Barta bounds for the 4pπ level of OLi¹⁰⁺ at R = 3

An electron in ℝ³ has H = −½Δ − 8/r_A − 3/r_B in atomic units, with A and B fixed 3 apart. With ξ = (r_A+r_B)/3 and η = (r_B−r_A)/3, 4pπ is ρe^(iφ)f(ξ)g(η), in cylindrical ρ and φ, where f has 2 nodes and g has no node. We enclose its energy E without any integral.

Bounds are rounded outwards (lower ones down, upper ones up). Gaps come from the printed bounds.

For E = −(2/9)p², 2r_Ar_B(H−E) acts on fg as the sum of
X = −(ξ²−1)∂² − 4ξ∂ + p²(ξ²−1) − 33ξ and Y = −(1−η²)∂² + 4η∂ + p²(1−η²) − 15η.
X's third eigenvalue α and Y's lowest β grow with p and cancel at 4pπ, so α + β ≥ 0 at some p proves E ≥ −(2/9)p². Barta's inequality, applied between the nodes, keeps them within the ranges of Xf/f and Yg/g for trial functions with the right numbers of nodes. These ratios have poles unless Xf and Yg vanish at the nodes.

From below, take p = 3.47, t = (ξ−1)/(ξ+1) in [0,1), and f = (ξ+1)^(2.76) e^(−3.47ξ)h(t). Then Xf/f has the term (6.94×4.76 − 33)ξ ≥ 0.0344, and the rest is −24.6744 − 10.3776t − [t(1−t)²h″ + (2 − 10.36t − 5.52t²)h′]/h. Put h = (t−0.104)(t−0.296)exp(∫v dt) with v ≈ 0.0226 + 0.1774t, which makes Xf vanish at 0.104 and 0.296. That makes the rest
1.2678 − 1.9335t + 3.4977t² + 0.0763t³ + 0.0549t⁴ − 0.0315t⁵,
whose turning and end values are 1.2678 at t = 0, 1.0025 at 0.27 and 2.9318 at 1. Adding the ξ term's 0.0344, α ≥ 1.036.
Put g = exp(∫v dη) with v = 3.55. Then Yg/g = 12.0409 − 15η − 12.0409η² − (1−η²)(12.6025) + 4η(3.55)
= −0.5616 − 0.8η + 0.5616η²,
whose turning and end values are 0.8000 at η = −1, −0.8465 at 0.71 and −0.8000 at 1. So β ≥ −0.847, α + β ≥ 0.189, and E ≥ −(2/9)(3.47)² ≥ −2.676. Here and below, coefficients are shown rounded, but each step and value uses the exact ones.

From above, take p = 3.4, and f = (ξ+1)^(2.852) e^(−3.4ξ)h(t). Then Xf/f has the term (6.8×4.852 − 33)ξ ≤ −0.0064, and the rest is −25.098 − 10.986t − [t(1−t)²h″ + (2 − 9.896t − 5.704t²)h′]/h. Put h = (t−0.1081)(t−0.3037)exp(∫v dt) with v ≈ 0.093 − 0.015t, which makes Xf vanish at 0.1081 and 0.3037. That makes the rest
−0.196 + 0.084t − 0.116t² − 0.025t³ + 0.003t⁴ − 0.0002t⁵,
whose turning and end values are −0.196 at t = 0, −0.182 at 0.33 and −0.251 at 1. Adding the ξ term's −0.0064, α ≤ −0.18.
Put g = exp(∫v dη) with v = 3.75. Then Yg/g = 11.56 − 15η − 11.56η² − (1−η²)(14.063) + 4η(3.75)
= −2.503 + 2.503η²,
whose turning and end values are 0.000 at η = −1, −2.503 at 0 and 0.000 at 1. So β ≤ 0.00, α + β ≤ −0.18, and E ≤ −(2/9)(3.4)² ≤ −2.568.

At p = 3.47, α's floor 1.036 becomes −3.92 with the node 0.104 at 0.094, −84.75 with the node 0.104 at 0.114, −61.91 with the node 0.296 at 0.286 and −1.93 with the node 0.296 at 0.306. At p = 3.47, β's floor −0.847 becomes −15.00 without the coefficient 3.55. Without (ξ+1)^(2.76), Xf/f would fall like −19.12ξ and give no bound.

Tuning p, the nodes and the polynomials in the two exponents, of the listed degrees in t and η, gives these bounds on E. It starts from a fit to the finite-difference results below. The slack is how far the floors lie under α and β at the true p.
degrees | lower | upper | gap/(−E) | slack under α, β | time
2, 0 | −3.99 | −1.64 | 89% | 0.0002, 14 | 0.1 s
2, 1 | −2.654 | −2.583 | 2.7% | 0.0002, 0.02 | 90 ms
3, 2 | −2.6520 | −2.6465 | 0.21% | <10⁻⁶, 0.003 | 0.1 s
3, 3 | −2.65179 | −2.65093 | 0.032% | <10⁻⁶, 0.0005 | 0.1 s
4, 4 | −2.65176 | −2.65165 | 0.0041% | <10⁻⁶, 0.0001 | 0.2 s
5, 6 | −2.6517487 | −2.6517442 | 0.00017% | <10⁻⁶, 8×10⁻⁶ | 0.2 s

Finite differences, uncertified, give E ≈ −2.65175 and α = −β ≈ 0.8729, with f vanishing at t ≈ 0.105 and 0.298. At degree 1, the best Yg/g touches its floor at 0.76 (weight 1.00), the weights being the Lagrange multipliers of the search for the highest floor. As a distribution these have ⟨η⟩ = 0.76 and ⟨η²⟩ = 0.58, against the true 0.74 and 0.58.